Ground-space overlaps and the gap of a qutrit chain with a matrix-product ground state

On an infinite chain with the states |0⟩, |1⟩, |2⟩, Ω has amplitudes ⋯A(s₁)A(s₂)⋯, where
A(0) = [[2,0], [1,1]]
A(1) = [[0,2], [1,2]]
A(2) = [[2,0], [2,1]]
In H = Σhᵢ, each h projects 2 adjacent sites on the kernel of their density matrix in Ω. Bound the bulk gap Δ.

All bounds are rounded outwards (lower ones down, upper ones up). Percentages come from the printed bounds.

The entries of A(s₁)A(s₂) give the 2-site states that occur in Ω:
(1,1): 4|00⟩ + 4|02⟩ + 2|10⟩ + 2|11⟩ + 4|12⟩ + 4|20⟩ + 4|22⟩
(1,2): 4|01⟩ + 2|10⟩ + 4|11⟩ + 2|12⟩ + 4|21⟩
(2,1): 3|00⟩ + |01⟩ + 4|02⟩ + 4|10⟩ + 2|11⟩ + 6|12⟩ + 5|20⟩ + |21⟩ + 6|22⟩
(2,2): |00⟩ + 4|01⟩ + |02⟩ + 2|10⟩ + 6|11⟩ + 2|12⟩ + |20⟩ + 6|21⟩ + |22⟩
They span 4 of 9 dimensions. Products of length 2 span all 2×2 matrices and 3 sites have exactly 4 zero-energy states. So on any longer stretch those differ only by their end indices, and Ω is the infinite chain's only one.

Lower bounds. Let εₘ be the least nonzero level of m consecutive terms with open ends. Terms more than 1 apart commute, so their products are ≥ 0, and ‖h‖ ≤ 1. Squaring the block and adding its translates, as Knabe did, then gives Δ ≥ (mεₘ − 1)/(m − 1), which no length below makes positive. A semidefinite program also finds a γ for which H² − γH splits into positive m-term pieces and positive distant products, so Δ ≥ γ.
m | largest matrix | εₘ ≥ | unknowns in the program | γ | seconds
2 | 27 | 0.1131 | 15 | fails (≈ −0.065) | 0.01
3 | 81 | 0.0635 | 276 | 0.0962 | 0.09
4 | 243 | 0.0677 | 3003 | 0.156 | 8
5 | 729 | 0.0827 | – | not run | 0.5

The transfer map E(X) = ΣA(s)XA(s)ᵀ is [[8,0,0,4], [6,4,2,4], [6,2,4,4], [6,5,5,6]] on X₁₁,X₁₂,X₂₁,X₂₂. From (x − 2)³(x − 16) = 0 its top eigenvalue is λ = 16, with left eigenvector L = [[3,1], [1,2]] and right R = [[5,7], [7,10]]. The next in modulus is 2, so the correlation length is 0.481.

Inner products of n-site ground states are entries of Eⁿ:
E²: [[88,20,20,56], [108,40,36,72], [108,36,40,72], [144,60,60,100]]
E³: [[1280,400,400,848], [1752,592,584,1168], [1752,584,592,1168], [2472,860,860,1656]]
E⁴: [[20128,6640,6640,13408], [28080,9376,9360,18720], [28080,9360,9376,18720], [40032,13440,13440,26704]]
They fix δ = ‖G_XY G_YZ − G_XYZ‖, where G projects on the zero-energy states of adjacent stretches X, Y, Z. Following Fannes, Nachtergaele and Werner, cover the chain by blocks XY of m terms, s = |X| = |Z| sites apart. Each is at least εₘ(1 − G), and those projectors add up to an operator with gap at least 1 − 2δ. Averaging over the s placements gives Δ ≥ (s/m)εₘ(1 − 2δ):
2+1+2 sites: δ ≤ 0.782, no bound
2+2+2 sites: δ ≤ 0.293, Δ ≥ (2/3)·0.0635·0.414 ≥ 0.0175
3+2+3 sites: δ ≤ 0.149, Δ ≥ (3/4)·0.0677·0.702 ≥ 0.0356
3+3+3 sites: δ ≤ 0.028, Δ ≥ (3/5)·0.0827·0.944 ≥ 0.0468
Nachtergaele's martingale method instead sorts an excitation by the leftmost site Z at which it leaves the ground space. If YZ has n sites and m terms, X is infinite and δ√n < 1, then Δ ≥ εₘ(1 − δ√n)²/m:
∞+2+1 sites: δ ≤ 0.375, δ√3 ≤ 0.65, Δ ≥ 0.1131·0.35²/2 ≥ 0.00692
∞+3+1 sites: δ ≤ 0.102, δ√4 ≤ 0.204, Δ ≥ 0.0635·0.796²/3 ≥ 0.0134
∞+4+1 sites: δ ≤ 0.0185, δ√5 ≤ 0.042, Δ ≥ 0.0677·0.958²/4 ≥ 0.0155
∞+5+1 sites: δ ≤ 0.00294, δ√6 ≤ 0.008, Δ ≥ 0.0827·0.992²/5 ≥ 0.0162

One site has density matrix [[83,124,100], [124,187,150], [100,150,122]]/392. A single mode Σₓe^(ikx)(Oₓ − ⟨O⟩)Ω is orthogonal to Ω, so Δ is at most its energy f/S, where f and S are the Fourier sums over all x of ⟨O₀†HOₓ⟩ and of the connected Cₓ = ⟨O₀†Oₓ⟩. Cₓ and S come from unrounded values:
O | ⟨O⟩ | C₀, C₁, C₂ | f | k | S | Δ ≤
|0⟩⟨0| | 83/392 | 0.167, 0.00380, 0.000389 | 0.235 − 0.0170 cos k | 0 | 0.175 | 1.25
|0⟩⟨1| | 31/98 | 0.377, −0.00344, −0.000373 | 0.543 − 0.0614 cos k | 0 | 0.369 | 1.31
|0⟩⟨2| | 25/98 | 591/2401, 0.000452, −0.000106 | 0.352 − 0.0272 cos k | 0 | 0.247 | 1.32
|1⟩⟨0| | 31/98 | 0.112, −0.00344, −0.000373 | 0.10011 − 0.012569 cos k | 0 | 0.10395 | 0.843
|1⟩⟨1| | 187/392 | 0.249, −0.00659, −0.000368 | 0.2216 − 0.01052 cos k | 2π/3 | 0.2564 | 0.885
|1⟩⟨2| | 75/196 | 0.165, 0.0113, 0.00142 | 0.15188 + 0.014871 cos k | 0 | 0.19056 | 0.876
|2⟩⟨0| | 25/98 | 0.147, 0.000452, −0.000106 | 0.10753 − 0.023718 cos k | 0 | 0.14727 | 0.570
|2⟩⟨1| | 75/196 | 0.331, 0.0113, 0.00142 | 0.2346 − 0.03289 cos k | 0 | 0.3564 | 0.566
|2⟩⟨2| | 61/196 | 0.214, −0.0104, −0.000879 | 0.160 − 0.0328 cos k | 0 | 0.192 | 0.663
Optimizing a plane wave of one tensor that replaces the A's on 1, 2, 3, 4, 5 sites (8, 24, 72, 216, 648 parameters, 1 s) gives Δ ≤ 0.344, 0.342, 0.341, 0.341, 0.341 at k = 0.

So 0.156 ≤ Δ ≤ 0.341, a width of 54% of the upper bound. Overlapping blocks reach 14% of the upper bound, and the martingale method 4.8%.